A lower bound worked in full for the pyrylium ion (C₅H₅O⁺), (4e, 4o)

The model geometry is planar C2v, with these bond lengths in Å: C1–C2, C1–C5 1.39; C2–C3, C4–C5 1.38; C3–O, C4–O 1.31; C1–H1 1.08; C2–H2, C5–H5 1.08; C3–H3, C4–H4 1.08. Angles: C5–C1–C2 119°, C3–C2–C1 118°, H2–C2–C1 122°, H3–C3–C2 124°. H is the Coulomb Hamiltonian of 4 electrons in the 4 natural orbitals of a ¹A₁ CASSCF/6-31G solution, with 19 inner orbitals (11 a₁, 1 b₁, 7 b₂) kept full.

Orbitals (C2v labels; main atomic weights):
1 (b₁): π(C–O); O 2p 76%, C3/C4 2p 17%
2 (a₂): π(C2–C3, C4–C5); C3/C4 2p 54%, C2/C5 2p 46%
3 (b₁): π*(C–O); C3/C4 2p 60%, O 2p 22%
4 (a₂): π*(C2–C3, C4–C5); C2/C5 2p 53%, C3/C4 2p 46%

With E_pq = Σ_σ a†_pσ a_qσ, and leaving out the constant energy of the nuclei and inner orbitals, H = Σ h_pq E_pq + ½ Σ (pq|rs)(E_pq E_rs − δ_qr E_ps). The integrals below, rounded to whole millihartrees (mEh), define this finite model, whose lower bounds say nothing about the continuum. Those not related to them by permutation symmetry are zero.
h₁₁ = −1994, h₂₂ = −1478, h₃₃ = −1396, h₄₄ = −1185, h₁₃ = 204, h₂₄ = −121
(11|11) = 600, (22|22) = 330, (33|33) = 430, (44|44) = 341, (11|22) = 288, (11|33) = 473, (11|44) = 289, (22|33) = 311, (22|44) = 331, (33|44) = 311
(12|12) = 18, (13|13) = 136, (14|14) = 26, (23|23) = 60, (24|24) = 83, (34|34) = 60
(11|13) = −185, (11|24) = 65, (12|14) = 18, (12|23) = 30, (12|34) = 28, (13|22) = 13, (13|24) = −7, (13|33) = −100, (13|44) = 14, (14|23) = 35, (14|34) = 37, (22|24) = 12, (23|34) = 58, (24|33) = 65, (24|44) = 5

Enclose its lowest singlet energy E by a trial state and a certificate short enough to check.

Energy bounds are rounded outwards (lower ones down, upper ones up), and floors on eigenvalues and the certificate's constant are rounded down. Gaps come from the printed energies.

The determinant Φ with occupations |2200⟩ has E₀ = 2h₁₁ + 2h₂₂ + (11|11) + (22|22) + 4(11|22) − 2(12|12) = −4898. These orthogonal functions have its spin:
E₃₁²Φ/2, with coupling to Φ (13|13) = 136, lies −2h₁₁ + 2h₃₃ − (11|11) + (33|33) − 4(11|22) + 4(22|33) + 2(12|12) − 2(23|23) = 1034 above it
E₄₂²Φ/2, with coupling to Φ (24|24) = 83, lies −2h₂₂ + 2h₄₄ − (22|22) + (44|44) − 4(11|22) + 4(11|44) + 2(12|12) − 2(14|14) = 585 above it
E₃₂E₄₁Φ, with squared norm 4 and coupling to Φ −2(13|24) + 4(14|23) = 154
E₃₂²Φ/2, with coupling to Φ (23|23) = 60
E₃₁²E₄₂²Φ/4, with coupling to Φ 0
On Φ and these, H − E₀ has the lower triangle [0; 136, 1034; 83, 0, 585; 154, −42, −42, 3142; 60, 18, 60, 84, 768; 0, 83, 136, 154, 26, 1631]. The coefficients 1, −0.13, −0.14, −0.05, −0.06, 0.02 give E ≤ −4898 − 41.892/1.0505 ≤ −4937.87. Full CI, which is numerically exact, gives E ≤ −4938.515, so the correlation energy E₀ − E is 40.515 mEh.

On 4 electrons, H is a sum over pairs of K = (h + h′)/3 + v, where h and h′ act on the pair's two electrons and v is their repulsion. A singlet has on average 3 singlet and 3 triplet pairs. Each costs at least K's lowest eigenvalue for its spin (the D condition). The normalized pair 11 has 2×(−1994)/3 + 600 = −729.3, and 12 has (−1994 − 1478)/3 + 288 ± 18. Here are K's blocks, as rounded lower triangles, each with a floor on its eigenvalues that was proved by exact elimination.
Singlet 11, 13, 22, 24, 33, 44: [−729.3; −165.5, −521.0; 18.0, 42.4, −655.3; 25.5, 63.0, −40.1, −473.7; 136.0, −45.3, 60.0, 82.0, −500.7; 26.0, 52.3, 83.0, −50.0, 60.0, −449.0] ≥ −855.8
Singlet 12, 14, 23, 34: [−851.3; 42.7, −744.7; 111.0, 21.0, −587.0; 28.0, 119.0, 82.7, −489.3] ≥ −901.0
Triplet 12, 14, 23, 34: [−887.3; 6.7, −796.7; −51.0, 35.0, −707.0; −42.0, 45.0, 33.3, −609.3] ≥ −908.2
Triplet 13, 24: [−793.0; −7.0, −639.7] ≥ −793.4
So E ≥ −3×901.0 − 3×908.2 = −5427.6, a gap of 1207% of the correlation energy.

Holes give the Q condition. The full shell has the Fock elements F₁₁ = −1994 + 600 + 2×288 − 18 + 2×473 − 136 + 2×289 − 26 = 526, F₂₂ = −1478 + 330 + 2×288 − 18 + 2×311 − 60 + 2×331 − 83 = 551, F₃₃ = −1396 + 430 + 2×473 − 136 + 2×311 − 60 + 2×311 − 60 = 968, F₄₄ = −1185 + 341 + 2×289 − 26 + 2×331 − 83 + 2×311 − 60 = 849, F₁₃ = −94 and F₂₄ = 80, and the energy tr(h + F) = −3159. Its 4 holes have −F for h and the same repulsion, and form 3 singlet and 3 triplet pairs.
Singlet 11, 13, 22, 24, 33, 44: [249.3; −217.3, 111.0; 18.0, 42.4, −37.3; 25.5, 63.0, −20.7, −52.7; 136.0, −97.1, 60.0, 82.0, −215.3; 26.0, 52.3, 83.0, −30.6, 60.0, −225.0] ≥ −340.0
Singlet 12, 14, 23, 34: [−53.0; 56.3, −143.3; 74.3, 21.0, −135.3; 28.0, 82.3, 96.3, −234.7] ≥ −318.9
Triplet 12, 14, 23, 34: [−89.0; 20.3, −195.3; −14.3, 35.0, −255.3; −42.0, 8.3, 19.7, −354.7] ≥ −364.2
Triplet 13, 24: [−161.0; −7.0, −218.7] ≥ −219.6
So E ≥ −3159 − 3×340.0 − 3×364.2 = −5271.6, a gap of 822%.

Subtracting squares first does better. Let γ_pq = ⟨E_pq⟩ and Γ_pq,rs = Σ_στ ⟨a†_pσ a†_qτ a_sτ a_rσ⟩ = Γ_qp,sr = Γ_rs,pq in a real state, so that ⟨H⟩ = Σ h_pq γ_pq + ½ Σ (pr|qs) Γ_pq,rs. ‖B‖² is ⟨B†B⟩ summed over any spin components, P†_pq = a†_p↑a†_q↓ + a†_q↑a†_p↓ (one term if p = q), and σ_pq = a†_p σ a_q with Pauli's matrices.
s₁ = ‖P†₁₁ − 0.62P†₁₃ + 0.16P†₃₃‖² = 1.7944 − 1.3844γ₁₁ − 0.41γ₃₃ + 1.4384γ₁₃ + 0.5Γ₁₁,₁₁ + 0.3844Γ₁₃,₁₃ + 0.3844Γ₁₃,₃₁ + 0.0128Γ₃₃,₃₃ − 1.24Γ₁₁,₁₃ + 0.16Γ₁₁,₃₃ − 0.1984Γ₁₃,₃₃
s₂ = ‖P†₂₂ + 0.56P†₁₃ + 0.15P†₄₄ + 0.09P†₃₃‖² = 1.6578 − 0.3136γ₁₁ − γ₂₂ − 0.3217γ₃₃ − 0.0225γ₄₄ − 0.1008γ₁₃ + 0.3136Γ₁₃,₁₃ + 0.3136Γ₁₃,₃₁ + 0.5Γ₂₂,₂₂ + 0.00405Γ₃₃,₃₃ + 0.01125Γ₄₄,₄₄ + 1.12Γ₁₃,₂₂ + 0.1008Γ₁₃,₃₃ + 0.168Γ₁₃,₄₄ + 0.09Γ₂₂,₃₃ + 0.15Γ₂₂,₄₄ + 0.0135Γ₃₃,₄₄
s₃ = ‖σ₁₃ + 0.27σ₂₄ − 0.18σ₃₁ − 0.1σ₄₂‖² = 0.0972γ₁₁ + 0.03γ₂₂ + 3γ₃₃ + 0.2187γ₄₄ − 2.0648Γ₁₃,₁₃ − 1.0324Γ₁₃,₃₁ − 0.1658Γ₂₄,₂₄ − 0.0829Γ₂₄,₄₂ + 1.08Γ₁₁,₃₃ + 0.2972Γ₁₂,₃₄ + 0.5944Γ₁₂,₄₃ − 1.152Γ₁₄,₂₃ − 0.576Γ₁₄,₃₂ + 0.162Γ₂₂,₄₄
s₄ = ‖P†₂₃ + 0.92P†₁₄ + 0.75P†₁₂ + 0.07P†₃₄‖² = 4.8276 − 1.4089γ₁₁ − 1.5625γ₂₂ − 1.0049γ₃₃ − 0.8513γ₄₄ − 1.6288γ₁₃ − 1.52γ₂₄ + 0.5625Γ₁₂,₁₂ + 0.5625Γ₁₂,₂₁ + 0.8464Γ₁₄,₁₄ + 0.8464Γ₁₄,₄₁ + Γ₂₃,₂₃ + Γ₂₃,₃₂ + 0.0049Γ₃₄,₃₄ + 0.0049Γ₃₄,₄₃ + 1.38Γ₁₂,₁₄ + 1.5Γ₁₂,₂₃ + 1.5Γ₁₂,₃₂ + 0.105Γ₁₂,₃₄ + 1.38Γ₁₂,₄₁ + 0.105Γ₁₂,₄₃ + 1.84Γ₁₄,₂₃ + 1.84Γ₁₄,₃₂ + 0.1288Γ₁₄,₃₄ + 0.1288Γ₁₄,₄₃ + 0.14Γ₂₃,₃₄ + 0.14Γ₂₃,₄₃
s₅ = ‖E₁₂ − 0.22E₁₄ + 0.14E₂₁‖² = 0.0196γ₁₁ + γ₂₂ + 0.0484γ₄₄ − 0.44γ₂₄ + 1.0196Γ₁₂,₂₁ + 0.0484Γ₁₄,₄₁ + 0.28Γ₁₁,₂₂ − 0.0616Γ₁₁,₂₄ − 0.44Γ₁₂,₄₁
s₆ = ‖E₁₃ − 0.91E₂₄ + 0.22E₃₁ − 0.2E₄₂‖² = 0.0484γ₁₁ + 0.04γ₂₂ + γ₃₃ + 0.8281γ₄₄ + 1.0484Γ₁₃,₃₁ + 0.8681Γ₂₄,₄₂ + 0.44Γ₁₁,₃₃ − 0.8004Γ₁₂,₃₄ − 1.908Γ₁₄,₃₂ + 0.364Γ₂₂,₄₄
s₇ = ‖E₂₂ − 0.97E₁₁ − 0.77E₂₄ − 0.13E₄₂‖² = 0.9409γ₁₁ + 1.0169γ₂₂ + 0.5929γ₄₄ − 1.54γ₂₄ + 0.9409Γ₁₁,₁₁ − 1.94Γ₁₂,₁₂ + Γ₂₂,₂₂ + 0.6098Γ₂₄,₄₂ + 1.746Γ₁₂,₁₄ − 1.8Γ₂₂,₂₄ + 0.2002Γ₂₂,₄₄
s₈ = ‖E₂₃ + 0.69E₁₄ + 0.18E₃₂ + 0.15E₄₁‖² = 0.0225γ₁₁ + 0.0324γ₂₂ + γ₃₃ + 0.4761γ₄₄ + 0.4986Γ₁₄,₄₁ + 1.0324Γ₂₃,₃₂ + 0.207Γ₁₁,₄₄ + 0.5484Γ₁₂,₄₃ + 1.434Γ₁₃,₄₂ + 0.36Γ₂₂,₃₃
s₉ = ‖P†₁₃ − 0.54P†₂₂ − 0.07P†₄₄ − 0.03P†₃₃‖² = 2.2974 − γ₁₁ − 0.2916γ₂₂ − 1.0009γ₃₃ − 0.0049γ₄₄ + 0.06γ₁₃ + Γ₁₃,₁₃ + Γ₁₃,₃₁ + 0.1458Γ₂₂,₂₂ + 0.00045Γ₃₃,₃₃ + 0.00245Γ₄₄,₄₄ − 1.08Γ₁₃,₂₂ − 0.06Γ₁₃,₃₃ − 0.14Γ₁₃,₄₄ + 0.0162Γ₂₂,₃₃ + 0.0378Γ₂₂,₄₄ + 0.0021Γ₃₃,₄₄
s₁₀ = ‖E₁₄ + E₂₁ + 0.08E₁₂‖² = γ₁₁ + 0.0064γ₂₂ + γ₄₄ + 0.16γ₂₄ + 1.0064Γ₁₂,₂₁ + Γ₁₄,₄₁ + 0.16Γ₁₁,₂₂ + 2Γ₁₁,₂₄ + 0.16Γ₁₂,₄₁

In ⟨H⟩ − 254.1s₁ − 83s₂ − 25.2s₃ − 36s₄ − 42.3s₅ − 51s₆ − 16s₇ − 62s₈ − 31s₉ − s₁₀, these coefficients change:
constant: −1.7944×254.1 − 1.6578×83 − 4.8276×36 − 2.2974×31 ≥ −838.57
γ₁₁: −1994 + 1.3844×254.1 + 0.3136×83 − 0.0972×25.2 + 1.4089×36 − 0.0196×42.3 − 0.0484×51 − 0.9409×16 − 0.0225×62 + 31 − 1 ≈ −1557.67
γ₂₂: −1478 + 83 − 0.03×25.2 + 1.5625×36 − 42.3 − 0.04×51 − 1.0169×16 − 0.0324×62 + 0.2916×31 − 0.0064×1 ≈ −1393.09
γ₃₃: −1396 + 0.41×254.1 + 0.3217×83 − 3×25.2 + 1.0049×36 − 51 − 62 + 1.0009×31 ≈ −1386.51
γ₄₄: −1185 + 0.0225×83 − 0.2187×25.2 + 0.8513×36 − 0.0484×42.3 − 0.8281×51 − 0.5929×16 − 0.4761×62 + 0.0049×31 − 1 ≈ −1242.13
γ₁₃: 408 − 1.4384×254.1 + 0.1008×83 + 1.6288×36 − 0.06×31 ≈ 107.65
γ₂₄: −242 + 1.52×36 + 0.44×42.3 + 1.54×16 − 0.16×1 ≈ −144.19
Γ₁₁,₁₁: 300 − 0.5×254.1 − 0.9409×16 ≈ 157.9
Γ₁₂,₁₂: 288 − 0.5625×36 + 1.94×16 = 298.79
Γ₁₂,₂₁: 18 − 0.5625×36 − 1.0196×42.3 − 1.0064×1 ≈ −46.39
Γ₁₃,₁₃: 473 − 0.3844×254.1 − 0.3136×83 + 2.0648×25.2 − 31 ≈ 370.33
Γ₁₃,₃₁: 136 − 0.3844×254.1 − 0.3136×83 + 1.0324×25.2 − 1.0484×51 − 31 ≈ −46.16
Γ₁₄,₁₄: 289 − 0.8464×36 ≈ 258.53
Γ₁₄,₄₁: 26 − 0.8464×36 − 0.0484×42.3 − 0.4986×62 − 1 ≈ −38.43
Γ₂₂,₂₂: 165 − 0.5×83 − 16 − 0.1458×31 ≈ 102.98
Γ₂₃,₂₃: 311 − 36 = 275
Γ₂₃,₃₂: 60 − 36 − 1.0324×62 ≈ −40.01
Γ₂₄,₂₄: 331 + 0.1658×25.2 ≈ 335.18
Γ₂₄,₄₂: 83 + 0.0829×25.2 − 0.8681×51 − 0.6098×16 ≈ 31.06
Γ₃₃,₃₃: 215 − 0.0128×254.1 − 0.00405×83 − 0.00045×31 ≈ 211.4
Γ₃₄,₃₄: 311 − 0.0049×36 ≈ 310.82
Γ₃₄,₄₃: 60 − 0.0049×36 ≈ 59.82
Γ₄₄,₄₄: 170.5 − 0.01125×83 − 0.00245×31 ≈ 169.49
Γ₁₁,₁₃: −370 + 1.24×254.1 ≈ −54.92
Γ₁₁,₂₂: 18 − 0.28×42.3 − 0.16×1 ≈ 6
Γ₁₁,₂₄: 36 + 0.0616×42.3 − 2×1 ≈ 36.61
Γ₁₁,₃₃: 136 − 0.16×254.1 − 1.08×25.2 − 0.44×51 ≈ 45.69
Γ₁₁,₄₄: 26 − 0.207×62 ≈ 13.17
Γ₁₂,₁₄: 130 − 1.38×36 − 1.746×16 ≈ 52.38
Γ₁₂,₂₃: 60 − 1.5×36 = 6
Γ₁₂,₃₂: 26 − 1.5×36 = −28
Γ₁₂,₃₄: −14 − 0.2972×25.2 − 0.105×36 + 0.8004×51 ≈ 15.55
Γ₁₂,₄₁: 36 − 1.38×36 + 0.44×42.3 − 0.16×1 ≈ 4.77
Γ₁₂,₄₃: 70 − 0.5944×25.2 − 0.105×36 − 0.5484×62 ≈ 17.24
Γ₁₃,₂₂: 60 − 1.12×83 + 1.08×31 = 0.52
Γ₁₃,₃₃: −200 + 0.1984×254.1 − 0.1008×83 + 0.06×31 ≈ −156.09
Γ₁₃,₄₂: 70 − 1.434×62 ≈ −18.91
Γ₁₃,₄₄: 74 − 0.168×83 + 0.14×31 ≈ 64.4
Γ₁₄,₂₃: 56 + 1.152×25.2 − 1.84×36 ≈ 18.79
Γ₁₄,₃₂: −14 + 0.576×25.2 − 1.84×36 + 1.908×51 ≈ 31.58
Γ₁₄,₃₄: 28 − 0.1288×36 ≈ 23.36
Γ₁₄,₄₃: 74 − 0.1288×36 ≈ 69.36
Γ₂₂,₂₄: 24 + 1.8×16 = 52.8
Γ₂₂,₃₃: 60 − 0.09×83 − 0.36×62 − 0.0162×31 ≈ 29.71
Γ₂₂,₄₄: 83 − 0.15×83 − 0.162×25.2 − 0.364×51 − 0.2002×16 − 0.0378×31 ≈ 43.53
Γ₂₃,₃₄: 116 − 0.14×36 = 110.96
Γ₂₃,₄₃: 130 − 0.14×36 = 124.96
Γ₃₃,₄₄: 60 − 0.0135×83 − 0.0021×31 ≈ 58.81
Sharing each, unrounded, among its equal moments gives new integrals, and a new K.
Singlet 11, 13, 22, 24, 33, 44: [−722.66; −13.46, −657.22; 6.00, 0.37, −722.77; 25.88, 18.55, 3.35, −512.17; 45.69, −85.00, 29.71, 82.02, −501.55; 13.17, 45.53, 43.53, −26.91, 58.81, −489.11] ≥ −732.42
Singlet 12, 14, 23, 34: [−731.18; 4.55, −713.17; 6.94, 25.19, −691.54; 16.40, 64.30, 93.93, −505.57] ≥ −732.44
Triplet 12, 14, 23, 34: [−638.41; −0.23, −636.31; −0.94, −6.40, −611.53; −0.84, −5.06, 17.03, −625.21] ≥ −638.89
Triplet 13, 24: [−564.91; 37.45, −574.29] ≥ −607.35
So E ≥ −838.57 − 3×732.44 − 3×638.89 = −4952.56, a gap of 35%, and with the short trial state −4952.56 ≤ E ≤ −4937.87.

What each square buys, with the weights optimized afresh each time:
square | E ≥ with those up to it | E ≥ with all but it
s₁ | −5122.1 | −5250
s₂ | −5094.0 | −4997.7
s₃ | −5058.5 | −4972.0
s₄ | −5042.3 | −5007.6
s₅ | −5017.1 | −5001.0
s₆ | −5002.8 | −4993.2
s₇ | −4996.1 | −4993.9
s₈ | −4966.2 | −4984.3
s₉ | −4951.4 | −4966.2
s₁₀ | −4951.1 | −4951.4

A semidefinite program over all squares of aa, a†a† and a†a (DQG) certifies −4940.64 (a gap of 5.2%, in 0.07 s). Adding T1 and T2′, the sums of two squares of cubic operators whose three-electron terms cancel, gives −4938.517 (within 0.002 mEh).